Ground-state bootstrap of a circuit of five Josephson junctions on four islands

Superconducting islands 1, 2, 3 and 4 and the ground, 0, are joined by the junctions 1–0, 1–4, 2–4, 3–4 and 4–0. A junction of the default area, 1, has capacitance C and Josephson energy 6, in units of e²/2C. A further capacitance C joins each of 1–0, 2–0, 3–0 and 4–0. H = 4nᵀc⁻¹n + V, where c is the capacitance matrix in units of C, nⱼ = −i ∂/∂φⱼ counts Cooper pairs, with no cut-off, and
  V = −6 cos φ₁ − 6 cos φ₄ − 6 cos(φ₁ − φ₄) − 6 cos(φ₂ − φ₄) − 6 cos(φ₃ − φ₄).
Bound the ground energy E₀ on both sides.

Bounds, including derived ones, are rounded outwards (lower ones down, upper ones up). Gaps and growth factors come from the printed numbers.

Here c = [3, 0, 0, −1; 0, 2, 0, −1; 0, 0, 2, −1; −1, −1, −1, 5], so the charging energy is (16n₁² + 4n₁n₂ + 4n₁n₃ + 8n₁n₄ + 25n₂² + 6n₂n₃ + 12n₂n₄ + 25n₃² + 12n₃n₄ + 12n₄²)/11. The ground state is invariant under (φ₁, φ₂, φ₃, φ₄) → (−φ₁, −φ₂, −φ₃, −φ₄) and (φ₂, φ₃) → (φ₃, φ₂). For an angle θ, write i[H, θ] = 2κm with [θ, m] = i, and V′ = i[m, V]. The stationarity of m sin tθ is the recursion 2κt⟨m cos tθ m⟩ = ⟨V′ sin tθ⟩ − ½κt³⟨cos tθ⟩. For instance, at t = 1:
  θ = φ₁: κ = 16/11, m = n₁ + 0.125n₂ + 0.125n₃ + 0.25n₄, V′ = 6 sin φ₁ + 1.5 sin φ₄ + 4.5 sin(φ₁ − φ₄) − 0.75 sin(φ₂ − φ₄) − 0.75 sin(φ₃ − φ₄)
    ⟨m cos θ m⟩ = (264 − 64⟨cos φ₁⟩ + 198⟨cos φ₄⟩ − 264⟨cos 2φ₁⟩ − 66⟨cos(φ₁ + φ₄)⟩ + 66⟨cos(φ₁ − φ₄)⟩ − 198⟨cos(2φ₁ − φ₄)⟩ + 33⟨cos(φ₁ + φ₂ − φ₄)⟩ + 33⟨cos(φ₁ + φ₃ − φ₄)⟩ − 33⟨cos(φ₁ − φ₃ + φ₄)⟩ − 33⟨cos(φ₁ − φ₂ + φ₄)⟩)/256
  θ = φ₁ − φ₄: κ = 20/11, m = 0.6n₁ − 0.2n₂ − 0.2n₃ − 0.4n₄, V′ = 3.6 sin φ₁ − 2.4 sin φ₄ + 6 sin(φ₁ − φ₄) + 1.2 sin(φ₂ − φ₄) + 1.2 sin(φ₃ − φ₄)
    ⟨m cos θ m⟩ = 0.825 + 0.33⟨cos φ₁⟩ + 0.495⟨cos φ₄⟩ − 0.25⟨cos(φ₁ − φ₄)⟩ + 0.165⟨cos(φ₁ − φ₃)⟩ + 0.165⟨cos(φ₁ − φ₂)⟩ − 0.495⟨cos(2φ₁ − φ₄)⟩ − 0.33⟨cos(φ₁ − 2φ₄)⟩ − 0.825⟨cos(2φ₁ − 2φ₄)⟩ − 0.165⟨cos(φ₁ + φ₂ − 2φ₄)⟩ − 0.165⟨cos(φ₁ + φ₃ − 2φ₄)⟩

For a real periodic F, H is the local energy ε = (H exp F)/exp F plus a positive form in the operators ∂ⱼ − ∂ⱼF. Take
  F = 1.2 cos φ₁ + 0.9 cos φ₄ + 0.9 cos(φ₁ − φ₄) + 0.9 cos(φ₂ − φ₄) + 0.9 cos(φ₃ − φ₄)
  ∂₁F = −1.2 sin φ₁ − 0.9 sin(φ₁ − φ₄)
  ∂₂F = −0.9 sin(φ₂ − φ₄)
  ∂₃F = −0.9 sin(φ₃ − φ₄)
  ∂₄F = −0.9 sin φ₄ + 0.9 sin(φ₁ − φ₄) + 0.9 sin(φ₂ − φ₄) + 0.9 sin(φ₃ − φ₄)
  ε = (−8946 − 10656 cos φ₁ − 972 cos φ₂ − 972 cos φ₃ − 13632 cos φ₄ + 2304 cos 2φ₁ + 864 cos(φ₁ + φ₄) − 10464 cos(φ₁ − φ₄) − 648 cos(φ₁ − φ₃) − 648 cos(φ₁ − φ₂) − 8700 cos(φ₂ − φ₄) − 486 cos(φ₂ − φ₃) − 8700 cos(φ₃ − φ₄) + 972 cos 2φ₄ + 2592 cos(2φ₁ − φ₄) − 432 cos(φ₁ + φ₂ − φ₄) − 432 cos(φ₁ + φ₃ − φ₄) + 1296 cos(φ₁ − 2φ₄) + 432 cos(φ₁ − φ₃ + φ₄) + 432 cos(φ₁ − φ₂ + φ₄) + 972 cos(φ₂ − 2φ₄) + 972 cos(φ₃ − 2φ₄) + 1620 cos(2φ₁ − 2φ₄) + 648 cos(φ₁ + φ₂ − 2φ₄) + 648 cos(φ₁ + φ₃ − 2φ₄) + 2025 cos(2φ₂ − 2φ₄) + 486 cos(φ₂ + φ₃ − 2φ₄) + 2025 cos(2φ₃ − 2φ₄))/2200
A sum of squares proves ε ≥ −22.3, so E₀ ≥ −22.3.

At level L, an operator O combines products of up to L of V's exponentials, and of up to L − 1 with one nⱼ. Every state has ⟨O†O⟩ ≥ 0, and the ground state is stationary and has ⟨O†[H, O]⟩ ≥ 0 too. The least and greatest ⟨H⟩ that they allow bound E₀, by exactly checked semidefinite duals. The gap is from the lower bound to the best trial energy, relative to the zero-point energy, E₀ − min V ≈ 9.65.

L | operators | lower, from ⟨O†O⟩ alone | lower | upper | gap | seconds
1 | 15 | −21.13 | −21.00 | none | 0.068 | 0.2
2 | 99 | −20.391 | −20.357 | −18.46 | 0.0012 | 24

Trial states give E₀ ≤ −18.94 (a product state) and E₀ ≤ −20.345 (all |nⱼ| ≤ 9). With constraints left out at level 2:

restriction | lower | distance from the best trial energy grows by
no exponential multiplies an nⱼ | −20.49 | ×12
no product of two exponentials | −20.414 | ×5.8
no new operator uses φ₁ − φ₄ | −20.359 | ×1.2

The constraints bound other means too. The last two columns are uncertified.

mean of | certified at level 2, with ⟨H⟩ ≤ the trial energy | an optimum of ⟨O†O⟩ ≥ 0 at level 1 | product state
cos φ₁ | [0.8583, 0.8601] | 0.86 | 0.87
cos(φ₁ − φ₄) | [0.8418, 0.8436] | 0.84 | 0.80
cos(φ₂ − φ₄) | [0.7813, 0.7871] | 0.79 | 0.71
cos φ₄ | [0.8792, 0.8809] | 0.88 | 0.92

O = −0.3 sin φ₁ − sin φ₄ + 0.1 sin(φ₁ − φ₄) − 0.4 sin(φ₂ − φ₄) − 0.4 sin(φ₃ − φ₄) has zero mean, ⟨O[H, O]⟩ ≤ 1.075 and ⟨O²⟩ ≥ 0.305, so E₁ − E₀ ≤ 3.525 (diagonalization gives 3.226). With a flux phase of π on junction 1–4 instead, level 2 and a trial state put E₀ in [−13.063, −13.027], higher by at least 7.28. The harmonic approximation min V + ½Σω, with min V ≈ −30 and ω ≈ 3.51, 4.90, 5.55, 6.31, gives −19.865, which is provably too high.